Choosing moments to bound the energy of a seven-site cluster with 16 bonds in the attractive Hubbard model

The seven sites have one orbital each, and the 16 bonds are 1–2–…–7, 1–4, 1–6, 1–7, 2–4, 2–6, 2–7, 3–6, 3–7, 4–7 and 5–7. The Hamiltonian is H = −Σ tᵢⱼhᵢⱼ + U Σ nᵢ↑nᵢ↓, where hᵢⱼ = Σσ (c†ᵢσ cⱼσ + h.c.) hops along a bond. The hopping tᵢⱼ is 0.3 on 4–7 and 6–7, and 1 on the other bonds, with U = −2.

E₀ is the lowest energy of this finite lattice model with nine electrons. Which of 10 families of constraints raise a lower bound on it most cheaply?

Bounds are rounded outwards (lower ones down, upper ones up), and in the table of candidates, shares between 1.5% and 2% are rounded down. Unless stated otherwise, gaps and percentages come from the printed numbers.

The one-electron levels are −4.245, −0.368, 0 (twice), 0.398, 1.344 and 2.870, so nine free electrons leave an open shell, with one in the orbital at 0.398, at a total of −8.83. With the interaction, the best determinant found gives E₀ ≤ −14.80548, and a Lanczos vector of spin 1/2 over 735 determinants gives E₀ ≤ −15.00978. Their difference, 0.20430, serves as the correlation energy.

A ground state chosen with total Sᶻ = ½ makes the matrix ⟨A†B⟩ positive semidefinite for A, B in any list of operators, and has ⟨A†(Σnᵢ − 9)⟩ = ⟨A†(Sᶻ − ½)⟩ = 0, so the least ⟨H⟩ under these conditions is a lower bound. The first list has 1, cᵢσ, nᵢ, nᵢ↑nᵢ↓, cᵢ↑cᵢ↓, the spins Sᵢ and their adjoints. Averaging over the four permutations of the sites that preserve H leaves 165 unknown moments, and the bound is −16.82758, which up to rounding is the free value plus U for four pairs. No state has the optimal moments found. They make site 2 empty, single and double with probabilities p₀ = 0.6438, p₁ = 0.0003 and p₂ = 0.3559, for which Cauchy–Schwarz limits √(⟨h₁₂⟩² + ⟨h₂₃⟩² + ⟨h₂₄⟩² + ⟨h₂₆⟩² + ⟨h₂₇⟩²) to √(8p₁)(√p₀ + √p₂) = 0.07, yet they have √(1.034² + 1.034² + 0.547² + 0.547² + 0.482²) = 1.72.

At site 5 the equations of motion are
  [c₅↑, H] = −c₄↑ − c₆↑ − c₇↑ − 2n₅↓c₅↑,
  [n₅↓c₅↑, H] = −2n₅↓c₅↑ − (n₅↓c₄↑ − S⁻₅c₄↓ + c†₄↓c₅↑c₅↓) − (n₅↓c₆↑ − S⁻₅c₆↓ + c†₆↓c₅↑c₅↓) − (n₅↓c₇↑ − S⁻₅c₇↓ + c†₇↓c₅↑c₅↓).
They suggest some of these 10 candidates, each taken together with adjoints, spin-rotated images and i ↔ j:
- Hubbard operators: nᵢ↓cᵢ↑ on the 7 sites
- spin-flip hops: c†ᵢ↑cⱼ↓ on the 16 bonds
- triplet pairs: cᵢ↑cⱼ↑ on the 16 bonds
- spin-dressed electrons: Sᶻᵢcⱼ↑ + S⁻ᵢcⱼ↓ on the 16 bonds
- pair-dressed holes: c†ⱼ↓cᵢ↑cᵢ↓ on the 16 bonds
- exchange operators: Sᵢ·Sⱼ on the 16 bonds
- distant charge dressings: nᵢcₖ↑ on the 5 pairs i, k two bonds apart
- distant pair dressings: c†ₖ↓cᵢ↑cᵢ↓ on the 5 pairs i, k two bonds apart
- two-site density matrices: ρ ⪰ 0 on the 16 bonds
- stationarity conditions: ⟨[H, A†B]⟩ = 0, true of any eigenstate, for A and B of the form cᵢ↑ or nᵢ↓cᵢ↑

Each round tries every candidate left. The table gives the share of the remaining gap that it closes, and in brackets the moments that it adds. Of those that close at least 2% and a third of the round's largest share, the best per added moment is kept. A row ends when its family is kept. We stop after six rounds. Figures for sets whose bounds aren't printed use unrounded values.

candidate | round 1 | round 2 | round 3 | round 4 | round 5 | round 6
Hubbard operators | 81% (68)
spin-flip hops | 37% (393) | 9% (361) | 12% (344) | 16% (344) | 25% (239)
triplet pairs | 0% (182) | 0% (166) | 0% (166) | 0% (150) | 0.1% (135) | 33% (37)
spin-dressed electrons | 36% (512) | 29% (558) | 34% (740) | 40% (884) | 75% (991) | 73% (894)
pair-dressed holes | 0% (417) | 35% (509) | 40% (656) | 49% (768)
exchange operators | 0% (123) | 0% (123) | 0% (123) | 0% (123) | 0% (123) | 0.2% (220)
distant charge dressings | 0% (95) | 22% (113)
distant pair dressings | 0% (83) | 22% (115) | 32% (137)
two-site density matrices | 27% (48) | 11% (0) | 13% (0) | 15% (0) | 8% (0) | 5% (0)
stationarity conditions | 0% (84) | 4% (64) | 2% (64) | 1.7% (64) | 2% (64) | 24% (32)

round | added | moments | largest block | seconds for the kept set | E₀ ≥ | gap/correlation energy
1 | Hubbard operators | 233 | 14 | 0.1 | −15.35194 | 167%
2 | distant charge dressings | 346 | 16 | 0.2 | −15.27523 | 130%
3 | distant pair dressings | 483 | 22 | 0.3 | −15.19093 | 89%
4 | pair-dressed holes | 1251 | 38 | 1.2 | −15.10296 | 46%
5 | spin-flip hops | 1490 | 38 | 2.2 | −15.07997 | 34%
6 | triplet pairs | 1527 | 38 | 2.9 | −15.05711 | 23%

The pair-dressed holes work together with the Hubbard operators: they raise the bound by under 0.001 in round 1, but by 0.120 in round 2. Once the Hubbard operators are in, the gain from spin-flip hops falls from 0.672 to 0.032. Leaving one family out of the final set multiplies its gap by 7.7 (Hubbard operators), 1.81 (distant charge dressings), 1.88 (distant pair dressings), 2.8 (pair-dressed holes), 1.97 (spin-flip hops) and 1.48 (triplet pairs).

Here are some uncertified moments of the optima found, beside the symmetry-averaged trial state's.

moment | round 1 | round 2 | round 6 | trial state
⟨n₁⟩ | 1.334 | 1.332 | 1.348 | 1.433
⟨n₂⟩ | 0.757 | 0.728 | 0.613 | 0.545
⟨n₄⟩ | 1.490 | 1.467 | 1.500 | 1.494
⟨n₅⟩ | 1.598 | 1.625 | 1.645 | 1.666
⟨n₇⟩ | 0.996 | 1.048 | 1.045 | 0.934
⟨n₁↑n₁↓⟩ | 0.548 | 0.533 | 0.519 | 0.562
⟨n₂↑n₂↓⟩ | 0.208 | 0.208 | 0.146 | 0.106
⟨n₄↑n₄↓⟩ | 0.618 | 0.608 | 0.600 | 0.583
⟨n₅↑n₅↓⟩ | 0.678 | 0.690 | 0.700 | 0.711
⟨n₇↑n₇↓⟩ | 0.331 | 0.345 | 0.272 | 0.160
⟨h₁₂⟩ | 0.816 | 0.821 | 0.893 | 0.922
⟨h₁₄⟩ | 0.483 | 0.486 | 0.492 | 0.490
⟨h₁₇⟩ | 0.541 | 0.528 | 0.527 | 0.548
⟨h₂₄⟩ | 0.521 | 0.528 | 0.514 | 0.509
⟨h₂₇⟩ | 0.551 | 0.531 | 0.580 | 0.599

The mean occupations per one-electron orbital, each rounded on its own, are:

level | round 1 | round 2 | round 6 | trial state
−4.245 | 1.997 | 1.995 | 1.991 | 1.986
−0.368 | 1.922 | 1.944 | 1.946 | 1.957
0.000 | 1.866 | 1.826 | 1.870 | 1.963
0.398 | 1.037 | 1.096 | 1.126 | 0.995
1.344 | 0.248 | 0.248 | 0.126 | 0.074
2.870 | 0.064 | 0.066 | 0.070 | 0.062

With the multipliers checked in interval arithmetic, the families kept give −15.05711 ≤ E₀ ≤ −15.00978. For other values of U, here is the bracket with the first list and Hubbard operators, and the share of it that one more family closes.

U | −8 | 1 | 2 | 4 | 8 | 16
E₀ ≤ | −36.658 | −6.023 | −3.415 | 1.347 | 10.007 | 26.431
E₀ ≥ | −38.037 | −6.086 | −3.627 | 0.819 | 9.217 | 25.573
spin-flip hops | 2% | 0% | 0% | 0% | 0% | 0%
triplet pairs | 0% | 0% | 0% | 0% | 0% | 0%
spin-dressed electrons | 9% | 63% | 65% | 68% | 66% | 61%
pair-dressed holes | 20% | 26% | 17% | 11% | 9% | 7%
exchange operators | 0% | 0% | 0% | 0% | 0% | 0%
distant charge dressings | 10% | 31% | 20% | 12% | 9% | 8%
distant pair dressings | 13% | 14% | 12% | 7% | 4% | 2%
two-site density matrices | 10% | 6% | 9% | 15% | 18% | 18%
stationarity conditions | 4% | 4% | 4% | 4% | 4% | 4%